Symmetry sectors of spinless fermions on the complete bipartite graph of 2 + 3 sites

The bonds ⟨ij⟩ are 1–3, 1–4, 1–5, 2–3, 2–4, 2–5. N fermions have H = Σ [V nᵢnⱼ − t(cᵢ†cⱼ + cⱼ†cᵢ)]. Enclose the lowest eigenvalue E₀, and find its symmetry, for
  (a) N = 3; t = 1; V = 1
  (b) N = 3; t = 1; V = 2
  (c) N = 3; t = 1; V = 3
  (d) N = 3; t = 3; V = 4

The distance from E₀ to the levels of any other sector is rounded down.

(a) Label each site by its occupation, and order the creation operators by site. A symmetry relabels them, and reordering gives a sign. Split the 10 states by their signs under the site swap (1 2)(3 4) and the site swap (1 2). In a sector, the amplitudes of a few configurations fix the rest, and each row below gives Hψ at one of them.

Sector (+ +), on 10101: one level, 2.

Sector (+ −), on 11100, 10110, 10101: [[2, 2, 2], [2, 2, 0], [1, 0, 2]]. Its characteristic polynomial is x³ − 6x² + 6x + 4 = (x − 2)(x² − 4x − 2). The lowest root is 2 − √6 ≈ −0.4495.

Sector (− +), on 10110, 10101, 00111: [[2, 0, −1], [0, 2, 1], [−2, 4, 0]]. Its polynomial is x³ − 4x² − 2x + 12 = (x − 2)(x² − 2x − 6). The lowest root is 1 − √7 ≈ −1.6458.

Sector (− −), on 11100, 11001, 10101: [[2, 0, 2], [0, 2, −4], [1, −1, 2]]. Its polynomial is that of (+ −).

So E₀ = 1 − √7 ≈ −1.6458, in sector (− +). Every level of the other sectors is at least 1.19 higher. A bound from the fully symmetric sector alone would have been false.

(b) Split the 10 states by their signs under the site swap (1 2)(3 4) and the site swap (1 2).

Sector (+ +), on 10101: one level, 4.

Sector (+ −), on 11100, 10110, 10101: [[4, 2, 2], [2, 4, 0], [1, 0, 4]]. Each diagonal entry, less the sizes of the rest of its row, gives the start of a Gershgorin disc: 0, 2, 3. So no level is below 0.

Sector (− +), on 10110, 10101, 00111: [[4, 0, −1], [0, 4, 1], [−2, 4, 0]]. Its polynomial is x³ − 8x² + 10x + 24 = (x − 4)(x² − 4x − 6). The lowest root is 2 − √10 ≈ −1.1623.

Sector (− −), on 11100, 11001, 10101: [[4, 0, 2], [0, 4, −4], [1, −1, 4]]. Gershgorin's discs start at 2, 0, 2. So no level is below 0.

So E₀ = 2 − √10 ≈ −1.1623, in sector (− +). Every level of the other sectors is at least 1.16 higher. A bound from the fully symmetric sector alone would have been false.

(c) Split the 10 states by their signs under the site swap (1 2)(3 4) and the site swap (1 2).

Sector (+ +), on 10101: one level, 6.

Sector (+ −), on 11100, 10110, 10101: [[6, 2, 2], [2, 6, 0], [1, 0, 6]]. Gershgorin's discs start at 2, 4, 5. So no level is below 2.

Sector (− +), on 10110, 10101, 00111: [[6, 0, −1], [0, 6, 1], [−2, 4, 0]]. Its polynomial is x³ − 12x² + 30x + 36 = (x − 6)(x² − 6x − 6). The lowest root is 3 − √15 ≈ −0.8730.

Sector (− −), on 11100, 11001, 10101: [[6, 0, 2], [0, 6, −4], [1, −1, 6]]. Gershgorin's discs start at 4, 2, 4. So no level is below 2.

So E₀ = 3 − √15 ≈ −0.8730, in sector (− +). Every level of the other sectors is at least 2.87 higher. A bound from the fully symmetric sector alone would have been false.

(d) Split the 10 states by their signs under the site swap (1 2)(3 4) and the site swap (1 2).

Sector (+ +), on 10101: one level, 8.

Sector (+ −), on 11100, 10110, 10101: [[8, 6, 6], [6, 8, 0], [3, 0, 8]]. Gershgorin's discs start at −4, 2, 5. So no level is below −4.

Sector (− +), on 10110, 10101, 00111: [[8, 0, −3], [0, 8, 3], [−6, 12, 0]]. Its polynomial is x³ − 16x² + 10x + 432 = (x − 8)(x² − 8x − 54). The lowest root is 4 − √70 ≈ −4.3666.

Sector (− −), on 11100, 11001, 10101: [[8, 0, 6], [0, 8, −12], [3, −3, 8]]. Gershgorin's discs start at 2, −4, 2. So no level is below −4.

So E₀ = 4 − √70 ≈ −4.3666, in sector (− +). Every level of the other sectors is at least 0.36 higher. A bound from the fully symmetric sector alone would have been false.